Can one electron bind six equal nuclei as a pentagonal pyramid? Bounding the critical charge with a few certificates

An electron moves around these fixed nuclei, whose positions in bohr are R times these (x, y, z):
  1: charge 1 at (0, 0, 0.46)
  2: charge 1 at (0.85, 0, −0.09)
  3: charge 1 at (0.26, 0.81, −0.09)
  4: charge 1 at (−0.69, 0.5, −0.09)
  5: charge 1 at (−0.69, −0.5, −0.09)
  6: charge 1 at (0.26, −0.81, −0.09)
E(R) is the ground-state energy. In atomic units, without the constant repulsion between the nuclei, H = −∇²/2 + V, where V is the sum over the nuclei of −(charge)/(distance from the nucleus). Write Δ for ∇².

The nuclei repel with an energy C/R, where C, the sum of their inverse distances at R = 1, is just over 13.019. If every nucleus has charge Z ≤ 2 instead, and all distances are divided by Z, the total energy is Z²(E(R) + ZC/R). An atom and bare nuclei far apart have −Z²/2. So the shape is bound only if
  ZC < −R(E(R) + 1/2).
Variational calculations with many Gaussians find the right side largest near R = 2.5, where E ≈ −2.6467 makes it 5.367 (computed). So the condition can be met up to about Z = 0.412. The task is to prove, without a basis set, that the right side is at most K = 5.5 for every R up to 10.

A few values of R are enough. With lengths in units of R, R²H is the kinetic energy plus R times a fixed potential, so R²E(R) is a minimum of linear functions of R. It is therefore concave, and lies above its chords. It is 0 at R = 0. The claim is that it lies above the parabola −R²/2 − KR. If a proved bound E ≥ e puts it above by a margin
  m = R²(1/2 + e) + KR,
call √(2m) that point's radius. The chord between two points R₁ < R₂ stays above the parabola if R₂ − R₁ is at most the sum of their radii, since the tangent from each point touches the parabola one radius away. So it is enough to cover the range from 0 to 10 with intervals of these radii, the last of them centred at 10 or beyond.

The local energy of φ = exp(−S) is
  W = Hφ/φ = V + ΔS/2 − |∇S|²/2.
For any state ψ, integration by parts gives ⟨ψ|H − W|ψ⟩ = ∫|∇ψ − ψ∇φ/φ|²/2 ≥ 0, so E ≥ inf W (Barta's inequality). Here S must be finite inside the region. It may have cusps, but no kink across a surface, which would add a delta function to W. “Proved” means that W ≥ the bound was verified for all configurations by interval arithmetic on boxes, with 1/r as a coordinate far away, and with each pole bounded through its coefficient. Proved bounds on E, and their radii, are rounded down.

Terms that are alike share a coefficient, and are written as sums:
  Σ is over all the nuclei
  Σ_A is over nucleus 1
  Σ_B is over nuclei 2, 3, 4, 5 and 6
  Σ_K is over the pairs (1, 2), (1, 3), (1, 4), (1, 5) and (1, 6), 1.0R apart
  Σ_L is over the pairs (2, 3), (2, 6), (3, 4), (4, 5) and (5, 6), 1.0R apart
  Σ_T is over the triples (1, 2, 3), (1, 2, 6), (1, 3, 4), (1, 4, 5) and (1, 5, 6)
Inside a sum, a, b and d are the electron's distances from the first, second and third nucleus. So |∇a| = 1 and Δa = 2/a, and c = ∇a·∇b is the cosine of the angle between the directions to the two nuclei. Also r² = x² + y² + z².

Each new term in S comes from a scan of simple ones, with constants sized from the charges and the variational calculation at that R. Every candidate in turn is added, with all the coefficients roughly optimized, and one is picked by how much of the gap to the computed E it closes, with a penalty for its length. The other candidates shown are sampled afterwards, favouring those that gain, but leaving out any that beat it or nearly tie.

Round 1. Try R = 0.7. There E ≈ −6.82 (computed), which would allow a radius of 1.2. With only the terms Σ_A(a) and Σ_B(a), S loses too much of the margin. Try about 35 candidates for another term, including these:
  term | best bound | radius
  ln(Σ(exp(−2a))) | −6.97 | 1.2
  ln(Σ(exp(−a))) | −7.10 | 1.1
  ln(Σ(exp(−0.8a))) | −7.13 | 1.1
Keep ln(Σ(exp(−2a))).
With S = 0.4 Σ_A(a) + 0.23 Σ_B(a) − 0.8 ln(Σ(exp(−2a))), E ≥ −7.02 is proved.
So m = 0.7²(1/2 − 7.02) + 5.5×0.7 ≈ 0.655, and the radius is at least 1.14, which reaches from 0 to 1.84. The intervals now reach R = 1.84.

Round 2. Step beyond the intervals by about the last radius, and try R = 3. There E ≈ −2.283 (computed), which would allow a radius of 0.95. The terms so far give at best −2.65 (computed), which loses too much of the margin. Try about 130 candidates for another term, including these:
  term | best bound | radius
  Σ_B(√(2 + a²)) | −2.58 | none
  z²/(5 + r²) | −2.64 | none
  ln(Σ(exp(−1.2a))) | −2.41 | none
  ln(1.5 Σ_A(exp(−1.2a)) + Σ_B(exp(−1.2a))) | −2.36 | none
Keep ln(1.5 Σ_A(exp(−1.2a)) + Σ_B(exp(−1.2a))). That is still too low, so try about 110 candidates for another term, including these:
  term | best bound | radius
  Σ_L(ln(a + b)) | −2.356 | none
  Σ_B(ln(2 + a²)) | −2.358 | none
  Σ_T(abd/(a + b + d)³) | −2.351 | none
Keep Σ_T(abd/(a + b + d)³). That is still too low, so try about 120 candidates for another term, including these:
  term | best bound | radius
  Σ_K(ln(5 + (a − b)²)) | −2.338 | none
  Σ_K((a − b)⁴) | −2.342 | none
  Σ_B(√(5 + a²)) | −2.351 | none
  ln(Σ(exp(−a))) | −2.346 | none
Keep Σ_K(ln(5 + (a − b)²)). That is still too low, so try about 90 candidates for another term, including these:
  term | best bound | radius
  Σ_K((a − b)⁴) | −2.327 | 0.34
  Σ_K(ln(2 + (a − b)²)) | −2.337 | none
  Σ_K((a − b)²/(a + b)²) | −2.337 | none
Keep Σ_K((a − b)⁴). That is still too low, so try about 100 candidates for another term, including these:
  term | best bound | radius
  ln(Σ(exp(−0.8a))) | −2.326 | 0.36
  Σ_L((a − b)⁴) | −2.315 | 0.57
  ln(Σ(1/(0.5 + a)²)) | −2.324 | 0.41
Keep Σ_L((a − b)⁴). That still loses over half of the margin, but a new term, picked from about 90 candidates, gains too little to keep.
With S = 0.236 Σ_A(a) + 0.093 Σ_B(a) + 0.076 ln(Σ(exp(−2a))) − 0.95 ln(1.5 Σ_A(exp(−1.2a)) + Σ_B(exp(−1.2a))) − 0.8 Σ_T(abd/(a + b + d)³) + 0.06 Σ_K(ln(5 + (a − b)²)) − 0.0003 Σ_K((a − b)⁴) − 0.0005 Σ_L((a − b)⁴), E ≥ −2.317 is proved.
So m = 3²(1/2 − 2.317) + 5.5×3 ≈ 0.147, and the radius is at least 0.54, which reaches from 2.46 to 3.54. That leaves a hole between 1.84 and 2.46.

Round 3. Try R = 2.2, inside the hole. There E ≈ −2.934 (computed), which would allow a radius of 0.80.
With S = 0.19 Σ_A(a) + 0.11 Σ_B(a) + 0.06 ln(Σ(exp(−2a))) − 1.1 ln(1.5 Σ_A(exp(−1.2a)) + Σ_B(exp(−1.2a))) − 0.6 Σ_T(abd/(a + b + d)³) + 0.04 Σ_K(ln(5 + (a − b)²)) − 0.0005 Σ_K((a − b)⁴) − 0.0007 Σ_L((a − b)⁴), E ≥ −2.966 is proved.
So m = 2.2²(1/2 − 2.966) + 5.5×2.2 ≈ 0.165, and the radius is at least 0.57, which reaches from 1.63 to 2.77. The intervals now reach R = 3.54.

Round 4. Step beyond the intervals by about the last radius, and try R = 4. There E ≈ −1.810 (computed), which would allow a radius of 1.4. The terms so far give at best −1.854 (computed), which loses too much of the margin. Try about 110 candidates for another term, including these:
  term | best bound | radius
  Σ_B(ln(5 + a²)) | −1.851 | 0.88
  Σ_L(1/(5 + ab)) | −1.853 | 0.84
  Σ_K(1/(a + b)) | −1.850 | 0.89
  Σ_A(√(2 + a²)) | −1.853 | 0.84
Keep Σ_K(1/(a + b)). That still loses over half of the margin, but a new term, picked from about 90 candidates, gains too little to keep.
With S = 0.22 Σ_A(a) + 0.081 Σ_B(a) + 0.07 ln(Σ(exp(−2a))) − 0.8 ln(1.5 Σ_A(exp(−1.2a)) + Σ_B(exp(−1.2a))) − 1.8 Σ_T(abd/(a + b + d)³) + 0.04 Σ_K(ln(5 + (a − b)²)) − 0.00023 Σ_K((a − b)⁴) − 0.0004 Σ_L((a − b)⁴) − 0.3 Σ_K(1/(a + b)), E ≥ −1.853 is proved.
So m = 4²(1/2 − 1.853) + 5.5×4 ≈ 0.352, and the radius is at least 0.83, which reaches from 3.17 to 4.83. The intervals now reach R = 4.83.

Round 5. Step beyond the intervals by about the last radius, and try R = 5.6. There E ≈ −1.403 (computed), which would allow a radius of 2.2. The terms so far give at best −1.453 (computed), which loses too much of the margin. Try about 100 candidates for another term, including these:
  term | best bound | radius
  Σ_L(ln(0.5 + (a − b)²)) | −1.447 | 1.5
  Σ_K((a − b)²) | −1.443 | 1.6
  ln(0.5 Σ_A(exp(−a)) + Σ_B(exp(−a))) | −1.451 | 1.4
Keep Σ_K((a − b)²).
With S = 0.038 Σ_A(a) + 0.139 Σ_B(a) + 0.012 ln(Σ(exp(−2a))) − 0.5 ln(1.5 Σ_A(exp(−1.2a)) + Σ_B(exp(−1.2a))) − 2 Σ_T(abd/(a + b + d)³) + 0.08 Σ_K(ln(5 + (a − b)²)) + 0.00003 Σ_K((a − b)⁴) − 0.0002 Σ_L((a − b)⁴) − 0.3 Σ_K(1/(a + b)) − 0.014 Σ_K((a − b)²), E ≥ −1.446 is proved.
So m = 5.6²(1/2 − 1.446) + 5.5×5.6 ≈ 1.13, and the radius is at least 1.5, which reaches from 4.1 to 7.1. The intervals now reach R = 7.1.

Round 6. Step beyond the intervals by about the last radius, and try R = 8.4. There E ≈ −1.091 (computed), which would allow a radius of 3.0.
With S = −0.004 Σ_A(a) + 0.121 Σ_B(a) + 0.069 ln(Σ(exp(−2a))) − 0.6 ln(1.5 Σ_A(exp(−1.2a)) + Σ_B(exp(−1.2a))) − 0.9 Σ_T(abd/(a + b + d)³) + 0.01 Σ_K(ln(5 + (a − b)²)) + 0.000013 Σ_K((a − b)⁴) − 0.00006 Σ_L((a − b)⁴) + 0.3 Σ_K(1/(a + b)) − 0.008 Σ_K((a − b)²), E ≥ −1.105 is proved.
So m = 8.4²(1/2 − 1.105) + 5.5×8.4 ≈ 3.51, and the radius is at least 2.64, which reaches from 5.76 to 11.04. The intervals now reach R = 11.04.

Round 7. The end of the range needs a certificate of its own, so try R = 10. There E ≈ −0.995 (computed), which would allow a radius of 3.3.
With S = −0.01 Σ_A(a) + 0.107 Σ_B(a) + 0.105 ln(Σ(exp(−2a))) − 0.7 ln(1.5 Σ_A(exp(−1.2a)) + Σ_B(exp(−1.2a))) − 0.4 Σ_T(abd/(a + b + d)³) + 0.000008 Σ_K((a − b)⁴) − 0.00003 Σ_L((a − b)⁴) + 0.7 Σ_K(1/(a + b)) − 0.006 Σ_K((a − b)²), E ≥ −1.006 is proved.
So m = 10²(1/2 − 1.006) + 5.5×10 ≈ 4.40, and the radius is at least 2.96, which reaches from 7.04 to 12.96. The intervals now reach R = 12.96.

These 7 certificates prove E(R) ≥ −1/2 − 5.5/R for all R ≤ 10. So at none of those sizes can one electron bind this shape if 0.423 ≤ Z ≤ 2, where the lower end is just over K/C. In particular, H₆⁵⁺ is not bound in this shape at any of these sizes.